Band gap of a local-pseudopotential model of AlP in the zincblende structure

The lattice is face-centred cubic (F4̄3m), with a = 5.46 Å. In conventional axes, a primitive cell has Al at (0, 0, 0), and P at (1/4, 1/4, 1/4). Reciprocal vectors G = (h, j, l) have integer entries that are all even or all odd, and a position τ has phase G·τ = 2π(hτ₁ + jτ₂ + lτ₃).

In eV, an electron has H = 5.05 |k + G|² + V, where |G|² = h² + j² + l², with no spin–orbit coupling and no cutoff on G. V(G) is the mean of w exp(−iG·τ) over the two atoms' positions τ. The model's form factors w vanish except at these G and their images under symmetry:

G | G² | w of Al | w of P
(1, 1, 1) | 3 | −1.09 | −4.63
(2, 0, 0) | 4 | −0.8 | −2.98
(2, 2, 0) | 8 | 0.97 | 0.12
(3, 1, 1) | 11 | 1.29 | 0.88

The lowest four bands Eₙ(k) are filled. Bound the gap Δ = min E₅(k) − max E₄(k) over the whole zone.

Bounds on V, |k| and the bands are rounded outwards (lower ones down, upper ones up), and scaled squared distances up. Unless stated otherwise, percentages and bounds on Δ come from the printed numbers.

Each species' structure factor gives the Fourier coefficients:

G | count | Σ exp(−iG·τ), Al | Σ exp(−iG·τ), P | V(G)
(1, 1, 1) | 8 | 1 | i | −0.545 − 2.315i
(2, 0, 0) | 6 | 1 | −1 | 1.09
(2, 2, 0) | 12 | 1 | 1 | 0.545
(3, 1, 1) | 24 | 1 | −i | 0.645 − 0.44i

With their counts, the sizes add up to about 50.8, and subdividing the cell proves V ≥ −19.4. Symmetry and time reversal leave 1/48 of the zone, a polyhedron with corners Γ = (0, 0, 0), L = (1/2, 1/2, 1/2), X = (1, 0, 0), U = (1, 1/4, 1/4), K = (3/4, 3/4, 0) and W = (1, 1/2, 0). There |k| ≤ 1.119, so beyond a cutoff H ≥ d(G) = 5.05(|G| − 1.119)² − 19.4. Once every d exceeds 15, the Ritz matrix minus Σ V|G⟩⟨G|V/(d − 15) over omitted waves (Schur) is a lower matrix, whose levels below 15 eV are lower bounds. Where a coarse search puts the edges, the two matrices give:

waves | next G² | least d | E₄ at Γ | E₅ at X
27 | 11 | 5 | ≤ 9.15, no lower bound | ≤ 11.85, no lower bound
59 | 16 | 23 | [8.45, 8.82] | [10.71, 11.33]
137 | 27 | 65 | [8.709, 8.731] | [11.185, 11.213]
283 | 43 | 130 | [8.72224, 8.72239] | [11.19743, 11.19775]

With 283 waves, the main points of the zone have these levels.

k | levels for V = 0 | lower bands, roughly | E₄ | E₅
Γ | 0, 15.15 (×8) | −3.9, 8.7, 8.7 | [8.72, 8.73] | [12.35, 12.36]
L | 3.79 (×2), 13.89 (×6) | −2.5, 3.1, 7.9 | [7.85, 7.86] | [11.96, 11.97]
X | 5.05 (×2), 10.10 (×4) | −2.0, 3.4, 6.5 | [6.46, 6.47] | [11.19, 11.20]
W | 6.31 (×4), 16.41 (×4) | −2.0, 3.8, 5.3 | [5.89, 5.90] | [14.17, 14.18]
U | 5.68 (×3), 10.73 (×2) | −2.0, 3.7, 5.2 | [6.85, 6.86] | [11.87, 11.88]

In between, H(k) − 5.05|k|² is affine in k. So on a tetrahedron, the top Ritz value in the centre's four valence states is convex, and its corner values bound E₄ from above. For E₅, add to the lower matrix a large multiple of the projector on the centre's four lowest states. That has rank four, so the least eigenvalue μ is still at most E₅. For any point c, μ − 5.05|k − c|² is concave in k, so its least value at the corners bounds the whole cell. With rounded entries, twelve tetrahedra give E₅ ≥ 10.45:

corners (worst 6 cells) | μ there | c | 5.05 × squared distance to c | least difference
(1/2, 1/4, 0), X, U, W | 13.11, 10.45, 11.42, 13.98 | X | 1.58, 0, 0.64, 1.27 | 10.45
(1/2, 0, 0), X, (1/2, 1/8, 1/8), (1/2, 1/4, 0) | 12.05, 10.55, 12.54, 12.99 | X | 1.27, 0, 1.43, 1.58 | 10.55
(1/2, 1/4, 0), L, U, W | 13.03, 10.84, 11.36, 13.64 | (0.68, 0.41, 0.41) | 1.15, 0.25, 0.78, 1.41 | 10.58
(1/2, 1/8, 1/8), X, U, (1/2, 1/4, 0) | 12.52, 10.58, 11.65, 12.99 | X | 1.43, 0, 0.64, 1.58 | 10.58
(1/2, 1/4, 0), L, K, W | 13.01, 10.83, 11.46, 13.59 | (0.58, 0.58, 0.33) | 1.14, 0.22, 0.85, 1.48 | 10.61
(1/2, 1/8, 1/8), L, U, (1/2, 1/4, 0) | 12.52, 11.04, 11.44, 12.93 | (0.7, 0.4, 0.4) | 0.97, 0.31, 0.69, 1.13 | 10.73

Conversely, E₄ ≥ 8.72224 at Γ and E₅ ≤ 11.19775 at X, so Δ ≤ 2.47551. The slack is the distance to that, as a share of its size. Now bisect the worst cell repeatedly, each half keeping its parent's bound if that is better. Here the corner values and distances aren't rounded.

tetrahedra | max E₄ ≤ | min E₅ ≥ | Δ ≥ | slack | time
3 + 3 | 13.22 | 9.53 | −3.69 | 249% | 0.5 s
12 + 12 | 10.37 | 10.45 | 0.08 | 97% | 2.8 s
50 + 50 | 8.90 | 11.11 | 2.21 | 11% | 14 s
200 + 200 | 8.7258 | 11.1974 | 2.4716 | 0.16% | 59 s
600 + 200 | 8.72239 | 11.19742 | 2.47503 | 0.019% | 76 s

So 2.47503 ≤ Δ ≤ 2.47551 eV in this model. Before rounding, the cutoff's uncertainty in the two levels behind the upper bound makes up nearly all of this interval. Discarding the cells whose bounds rule them out puts the maximum within 0.091 of Γ and the minimum within 0.14 of X, up to symmetry, so the gap is indirect. The direct gap at Γ is at least 12.35005 − 8.72239 = 3.62766.

Measured from E₄ at Γ, band 5 at three of these points depends on the form factors as follows.

w set to 0 at | L | X | U
no shell | [3.23, 3.25] | [2.46, 2.48] | [3.14, 3.16]
G² = 3 | [0.27, 0.28] | [−4.03, −4.02] | [−2.63, −2.62]
G² = 4 | [1.69, 1.70] | [0.31, 0.32] | [1.73, 1.74]
G² = 8 | [2.51, 2.52] | [2.39, 2.40] | [3.00, 3.01]
G² = 11 | [1.56, 1.57] | [1.09, 1.10] | [1.89, 1.90]